What does it cost to align the spins of Yb²⁰⁺?

Yb²⁰⁺ (tin-like ytterbium) has 50 electrons and a fixed nucleus, with H = Σᵢ(−½∇ᵢ² − 70/rᵢ) + W (continuum, nonrelativistic, atomic units), where W sums 1/rᵢⱼ over 1225 pairs. Bound the lowest energy E(S) at total spin S = 0, 4, 7, 11, 15, 19, 20, 24 and 25, and compare it with the ground state's, E₀.

Bounds, including those on the percentage cost of full polarization, are rounded outwards (lower ones down, upper ones up). Gaps and percentages come from the printed numbers.

The Hartree–Fock determinant [Kr] 4d¹⁰ 4f⁴ ⁵I gives E₀ ≤ −13241. A multiplet of spin S or more has a component with 25 + S electrons up and 25 − S down, which fill levels separately. Without W, shell n holds n² of each at −2450/n²:

S | up, by shell | down, by shell | Σ 1/(2n²) | E(S) ≥
0 | 1 + 4 + 9 + 11 | 1 + 4 + 9 + 11 | 59/16 | −18069
4 | 1 + 4 + 9 + 15 | 1 + 4 + 9 + 7 | 59/16 | −18069
7 | 1 + 4 + 9 + 16 + 2 | 1 + 4 + 9 + 4 | 733/200 | −17959
11 | 1 + 4 + 9 + 16 + 6 | 1 + 4 + 9 | 181/50 | −17738
15 | 1 + 4 + 9 + 16 + 10 | 1 + 4 + 5 | 313/90 | −17042
19 | 1 + 4 + 9 + 16 + 14 | 1 + 4 + 1 | 1501/450 | −16345
20 | 1 + 4 + 9 + 16 + 15 | 1 + 4 | 33/10 | −16170
24 | 1 + 4 + 9 + 16 + 19 | 1 | 72/25 | −14112
25 | 1 + 4 + 9 + 16 + 20 | 0 | 12/5 | −11760

This already excludes S = 25 for the ground state. Smearing the 50 electrons to Gaussians of width s lowers their repulsion, and their difference from a screening charge (charges q shaped like exp(−r²/a²)) has a positive Coulomb energy. Dropping that square gives Onsager's inequality W ≥ Σᵢu(rᵢ) − D, with u(r) = maxₛ[Σq erf(r/√(a² + s²))/r − 1/(√(2π)s)] and D = ΣΣqq′/√(π(a² + a′²)). That leaves independent electrons, whose lowest levels we add up. In −½∇² − 70/r + u with no condition on the spin, (q, a) = (1.7, 0.021), (5.5, 0.06), (16.2, 0.15), (26.6, 0.43) gives D ≤ 4170.38 and, per electron, the lower bounds 1s² −2130.23, 2s² −367.23, 2p⁶ −353.50, 3s² −100.16, 3p⁶ −93.61, 3d¹⁰ −80.98, 4s² −35.48, 4p⁶ −32.69, 4d¹⁰ −27.51, 4f⁴ −20.83, so E₀ ≥ −9313.22 − 4170.38 ≥ −13484.

Refitting the screening for each S, and taking a determinant of that spin, brackets each excitation energy:

S | determinant | E(S) ≤ | E(S) ≥ | E(S) − E₀
0 | [Kr] 4d¹⁰ 4f⁴ | −13240 | −13484 | 0 to 244
4 | [Kr] 4d⁸ 4f⁶ | −13228 | −13471 | 0 to 256
7 | [Kr] 4d⁵ 4f⁷ 5s 5p | −13203 | −13442 | 0 to 281
11 | [Ar] 3d¹⁰ 4s 4p³ 4d⁵ 4f⁷ 5s 5p³ 5d² | −13133 | −13364 | 0 to 351
15 | [Ar] 3d⁶ 4s 4p³ 4d⁵ 4f⁷ 5s 5p³ 5d⁵ 5f | −12851 | −13064 | 177 to 633
19 | [Ne] 3s² 3p³ 3d⁵ 4s 4p³ 4d⁵ 4f⁷ 5s 5p³ 5d⁵ 5f⁵ | −12499 | −12692 | 549 to 985
20 | [Ne] 3s 3p³ 3d⁵ 4s 4p³ 4d⁵ 4f⁷ 5s 5p³ 5d⁵ 5f⁶ | −12399 | −12586 | 655 to 1085
24 | 1s² 2s 2p³ 3s 3p³ 3d⁵ 4s 4p³ 4d⁵ 4f⁷ 5s 5p³ 5d⁵ 5f⁷ 5g³ | −10879 | −11020 | 2221 to 2605
25 | 1s 2s 2p³ 3s 3p³ 3d⁵ 4s 4p³ 4d⁵ 4f⁷ 5s 5p³ 5d⁵ 5f⁷ 5g⁴ | −8691 | −8807 | 4434 to 4793

Here are the certificates for four of these rows. For S = 11, (q, a) = (2.1, 0.023), (7.9, 0.072), (20.2, 0.2), (19.2, 0.55) and D ≤ 3975.15 (the unrounded sum of self-energies near 76.5, 346, 814, 267 and cross terms near 248, 238, 82.6, 847, 309, 748). For S = 15, (q, a) = (2.3, 0.024), (8.6, 0.076), (19.6, 0.23), (19.1, 0.64) and D ≤ 3641.25 (the unrounded sum of self-energies near 87.9, 388, 666, 227 and cross terms near 280, 220, 77.4, 785, 288, 621). For S = 20, (q, a) = (2.3, 0.024), (8.7, 0.078), (16.1, 0.24), (22.7, 0.67) and D ≤ 3286.67 (the unrounded sum of self-energies near 87.9, 387, 431, 307 and cross terms near 277, 173, 87.9, 626, 330, 579). For S = 25, (q, a) = (1.9, 0.035), (6, 0.099), (15.6, 0.25), (26.4, 0.65) and D ≤ 2676.19 (the unrounded sum of self-energies near 41.1, 145, 388, 428 and cross terms near 123, 132, 87.0, 393, 272, 667). Lower bounds on the filled levels:

subshell | S = 11 | S = 15 | S = 20 | S = 25
1s | 1↑ 1↓ −2135.27 | 1↑ 1↓ −2149.02 | 1↑ 1↓ −2166.14 | 1↑ −2239.74
2s | 1↑ 1↓ −372.51 | 1↑ 1↓ −385.06 | 1↑ 1↓ −399.23 | 1↑ −435.59
2p | 3↑ 3↓ −358.78 | 3↑ 3↓ −371.68 | 3↑ 3↓ −386.50 | 3↑ −428.46
3s | 1↑ 1↓ −104.36 | 1↑ 1↓ −112.21 | 1↑ −121.37 | 1↑ −135.35
3p | 3↑ 3↓ −97.88 | 3↑ 3↓ −106.09 | 3↑ −115.66 | 3↑ −131.19
3d | 5↑ 5↓ −85.54 | 5↑ 1↓ −94.76 | 5↑ −105.29 | 5↑ −122.94
4s | 1↑ −38.60 | 1↑ −41.93 | 1↑ −45.94 | 1↑ −50.67
4p | 3↑ −35.80 | 3↑ −39.18 | 3↑ −43.29 | 3↑ −48.40
4d | 5↑ −30.64 | 5↑ −34.14 | 5↑ −38.49 | 5↑ −43.97
4f | 7↑ −23.95 | 7↑ −27.61 | 7↑ −32.45 | 7↑ −37.66
5s | 1↑ −18.70 | 1↑ −19.80 | 1↑ −21.11 | 1↑ −22.55
5p | 3↑ −17.49 | 3↑ −18.57 | 3↑ −19.88 | 3↑ −21.40
5d | 2↑ −15.33 | 5↑ −16.38 | 5↑ −17.67 | 5↑ −19.20
5f | empty | 1↑ −13.68 | 6↑ −14.94 | 7↑ −16.17
5g | empty | empty | empty | 4↑ −12.58

So E(11) ≥ −9388.32 − 3975.15 ≥ −13364, E(15) ≥ −9422.29 − 3641.25 ≥ −13064, E(20) ≥ −9298.69 − 3286.67 ≥ −12586 and E(25) ≥ −6129.93 − 2676.19 ≥ −8807. As −13064 > −13241, every ground state of Yb²⁰⁺ has S ≤ 14. S = 11 is not excluded: its determinant is 108 above the best one, but its gap is 231. Between neighbouring rows the bounds prove E(11) < E(15), E(15) < E(19), E(20) < E(24) and E(24) < E(25).

Each gap, split by evaluating the steps in the determinant, against its exchange energy X (uncertified):

S | gap | smearing loss | dropped square | the rest | X | gap/X
0 | 244 | 107 | 134 | 3 | 256 | 0.95
4 | 243 | 106 | 134 | 3 | 257 | 0.95
7 | 239 | 103 | 133 | 3 | 256 | 0.93
11 | 231 | 99 | 129 | 3 | 255 | 0.91
15 | 213 | 91 | 119 | 3 | 245 | 0.87
19 | 193 | 82 | 109 | 2 | 240 | 0.80
20 | 187 | 79 | 106 | 2 | 240 | 0.78
24 | 141 | 58 | 81 | 2 | 221 | 0.64
25 | 116 | 42 | 71 | 3 | 204 | 0.57

From S = 0 to 25 the antiparallel pairs, which no Fermi hole keeps apart, go from 625 to 0, and the smearing loss from 42% to 21% of X. Full polarization costs between 33.4% and 35.6% of the total binding energy.